The spin of four strongly repelling electrons on a seven-dot piece of the triangular lattice

The dots, with one orbital each, lie on a triangular grid:

 1   2       3
   4   5   6
         7

The nine nearest-neighbour bonds are 1–2, 4–5–6–7, 1–4, 2–4, 2–5, 3–6 and 5–7. The Hamiltonian is H = −t Σ hᵢⱼ + U Σ nᵢ↑nᵢ↓, where hᵢⱼ = Σσ (c†ᵢσ cⱼσ + h.c.) hops along a bond. Here t = 1, so energies are in units of t.

This finite Hubbard model holds four electrons, and E(S) is its lowest energy with total spin S. Which spin does the ground state have at large U, and from which U on can that be proved?

Each U that suffices for the proof is rounded up, as are bounds marked ≤. Ratios come from the printed numbers.

The one-electron levels are −2.87564, −1.68564, −0.27915, 0.56394, 1, 1.38752 and 1.88896. The fully polarized state fills the lowest four, for an energy of −4.2765 at any U. Let T be the hopping, P project on states with no doubly occupied dot, and Q = 1 − P. At U = ∞ only PTP is left.

S | multiplets in P | in Q | lowest of T | lowest of PTP
0 | 70 | 126 | −9.1226 | −5.38506
1 | 105 | 105 | −7.7161 | −5.27869
2 | 35 | 0 | −4.2765 | −4.27648

The singlet wins at U = ∞, and since that state feels no repulsion, its energy E* ≈ −5.38506 is an upper bound at every U. For another spin, let γ be the height of PTP above E*, and κ the depth of T below E*, so that Q(H − E*)Q ≥ U − κ. With B = QTP, the Schur complement shows that this spin lies above E* once U > κ + ‖B(PTP − E*)⁻¹B†‖, and more crudely once U > κ + ‖B‖²/γ. For S = 1 the crude value is about 2.3310 + 13.262/0.10637. Keeping all of QHQ gives the exact U at which the spin passes E*. Each value is rounded up and verified (0.03 s in all), and covers every larger U. S = 2 has no states in Q, and stays above E*.

S | κ | γ | ‖B‖² | U that suffices: crude | with the resolvent | with all of QHQ
1 | 2.3310 | 0.10637 | 13.262 | 128 | 103 | 97.5

So the ground state is a singlet for every U ≥ 97.5. The crude test asks for 1.31 times that, and the resolvent for 1.06 times. The singlet's own energy is lower at finite U, and an upper bound found at one U holds for all smaller U. Using it in place of E* extends the proof a step at a time.

from U | E(0) ≤ | first other spin to reach it | proved down to U
97.5 | −5.5319 | 1 | 39.5
39.5 | −5.7368 | 1 | 20.6
20.6 | −6.0264 | 1 | 11.3
11.3 | −6.4510 | 1 | 5.79
5.79 | −7.0942 | 1 | 2.02
2.02 | −8.1148 | none | 0

Together these prove S = 0 for all U ≥ 0. Uncertified values of E(S) − E*, for the spins that depend on U, are:

U | S = 0 | S = 1
2 | −2.738 | −1.714
5 | −1.863 | −1.163
10 | −1.172 | −0.712
20 | −0.658 | −0.362
50 | −0.281 | −0.096
100 | −0.143 | 0.003
200 | −0.072 | 0.054

Other electron numbers N < 7 go the same way. Near ties at U = ∞ are left undecided.

N | E* | other S | κ | γ | ‖B‖² | U with the resolvent | with all of QHQ
2 | −4.7242 (S = 0) | 1 | −0.1629 | 0.1629 | 0.00 | 0 | 0
3 | −5.3671 (S = 1/2) | 3/2 | −0.5267 | 0.5267 | 0.00 | 0 | 0
5 | −4.5260 (S = 1/2) | 3/2 | 2.6261 | 0.5459 | 13.13 | 24.6 | 19.8
5 | the same | 5/2 | −1.2495 | 1.2495 | 0.00 | 0 | 0
6 | −2.710 (S = 0 or 1, within 0.01) | – | – | – | – | – | –